Spectral gap of a quantum graph with ten vertices and 18 wires

The wires are AB, AE, BG, DE, DH, DI, HJ of length 1; AD, BD, CE, EJ, FG, FH, IJ of length 2; BC, CF, GH, GI of length 4. The Hamiltonian is −d²/dx², with ψ continuous and outgoing slopes that add up to zero at each vertex, so λ₁ = 0. Bound the gap λ₂. Which wire's length matters most?

Bounds are rounded outwards (lower ones down, upper ones up). Percentages and ratios come from the printed bounds.

No single cut disconnects the graph, so rearrangement compares it with a ring of the same length 37: λ₂ ≥ 4π²/1369 ≥ 0.0288.

From above, take ψ linear on each wire, with A = −1, B = 0, C = 11, D = −3, E = 0, F = 3, G = −2, H = −3, I = −6, J = −4.

wire | ℓ | ∫ψ′² | ∫ψ | ∫ψ²
AB | 1 | 1 | −1/2 | 1/3
AD | 2 | 2 | −4 | 26/3
AE | 1 | 1 | −1/2 | 1/3
BC | 4 | 121/4 | 22 | 484/3
BD | 2 | 9/2 | −3 | 6
BG | 1 | 4 | −1 | 4/3
CE | 2 | 121/2 | 11 | 242/3
CF | 4 | 16 | 28 | 652/3
DE | 1 | 9 | −3/2 | 3
DH | 1 | 0 | −3 | 9
DI | 1 | 9 | −9/2 | 21
EJ | 2 | 8 | −4 | 32/3
FG | 2 | 25/2 | 1 | 14/3
FH | 2 | 18 | 0 | 6
GH | 4 | 1/4 | −10 | 76/3
GI | 4 | 4 | −16 | 208/3
HJ | 1 | 1 | −7/2 | 37/3
IJ | 2 | 2 | −10 | 152/3
all | 37 | 183 | 1/2 | 688

With its mean removed, λ₂ ≤ 183/(688 − (1/2)²/37) = 9028/33941 ≤ 0.2660.

On all such functions, ∫ψ′² − 0.24∫ψ² has the diagonal (2.18, 2.11, 0.2, 3.44, 2.52, 0.61, 1.12, 2.11, 1.19, 1.6) and the off-diagonals −1.04 for ℓ = 1, −0.58 for ℓ = 2 and −0.41 for ℓ = 4. Of its pivots 2.18, 1.61, 0.096, 2.34, −7.67, 0.884, 1.07, 1.82, 0.775, 0.590, one is negative, so these functions' gap exceeds 0.24. The rest of a general ψ vanishes at the vertices, adds its energy without a cross term, and costs at least π²/16. By Cauchy–Schwarz, 1/λ₂ ≤ 1/0.24 + 16/π², so λ₂ ≥ 0.1727. Dividing the wires into equal elements, the same two arguments give:

length | nodes | lower | upper | width/upper | time
1 | 29 | 0.2080 | 0.2126 | 2.2% | 2 ms
1/2 | 66 | 0.2087 | 0.2099 | 0.57% | 5 ms
1/4 | 140 | 0.20886 | 0.20915 | 0.14% | 10 ms
1/8 | 288 | 0.208902 | 0.208972 | 0.033% | 70 ms

On a wire of length ℓ, a solution of energy k² is fixed by its end values, which allows an exact count. The number of levels below k² is Σ⌊kℓ/π⌋ plus the number of negative Gaussian pivots of the vertex matrix with diagonal Σ cot kℓ and off-diagonals −1/sin kℓ.

Here every kℓ is below π, so only the pivots count.

k | pivots, A to J | count
0.45707 | 4.84, 3.51, −0.060, 11.3, 34.9, 1.96, 1.93, 3.49, 1.18, 0.00028 | 1
0.45708 | 4.84, 3.51, −0.060, 11.3, 34.9, 1.96, 1.93, 3.49, 1.18, −0.0010 | 2

The count alone gives 0.2089129 ≤ λ₂ ≤ 0.2089222, and its lower bound is 7.3 times the first one.

Shortening a wire cannot lower λ₂. Here each in turn loses a length of 1/2.

wire | trial ψ at its vertices | new λ₂ ≥ | new λ₂ ≤ | change of midpoint
BC | 0, 11 | 0.22013 | 0.22014 | +5.4%
CE | 11, 0 | 0.22785 | 0.22786 | +9.1%
CF | 11, 3 | 0.22238 | 0.22239 | +6.4%
FH | 3, −3 | 0.21324 | 0.21325 | +2.1%
FG | 3, −2 | 0.21245 | 0.21246 | +1.7%
EJ | 0, −4 | 0.21161 | 0.21162 | +1.3%
GI | −2, −6 | 0.21323 | 0.21324 | +2.1%
BD | 0, −3 | 0.21014 | 0.21015 | +0.59%
DE | −3, 0 | 0.21374 | 0.21375 | +2.3%
DI | −3, −6 | 0.21447 | 0.21448 | +2.7%
AD | −1, −3 | 0.20985 | 0.20987 | +0.45%
BG | 0, −2 | 0.21191 | 0.21192 | +1.4%
IJ | −6, −4 | 0.21183 | 0.21184 | +1.4%
AB | −1, 0 | 0.20914 | 0.20915 | +0.11%
AE | −1, 0 | 0.20926 | 0.20927 | +0.17%
GH | −2, −3 | 0.21095 | 0.21096 | +0.98%
HJ | −3, −4 | 0.21046 | 0.21047 | +0.74%
DH | −3, −3 | 0.20994 | 0.20995 | +0.49%

Among these, the largest rise is 9.1%, for CE.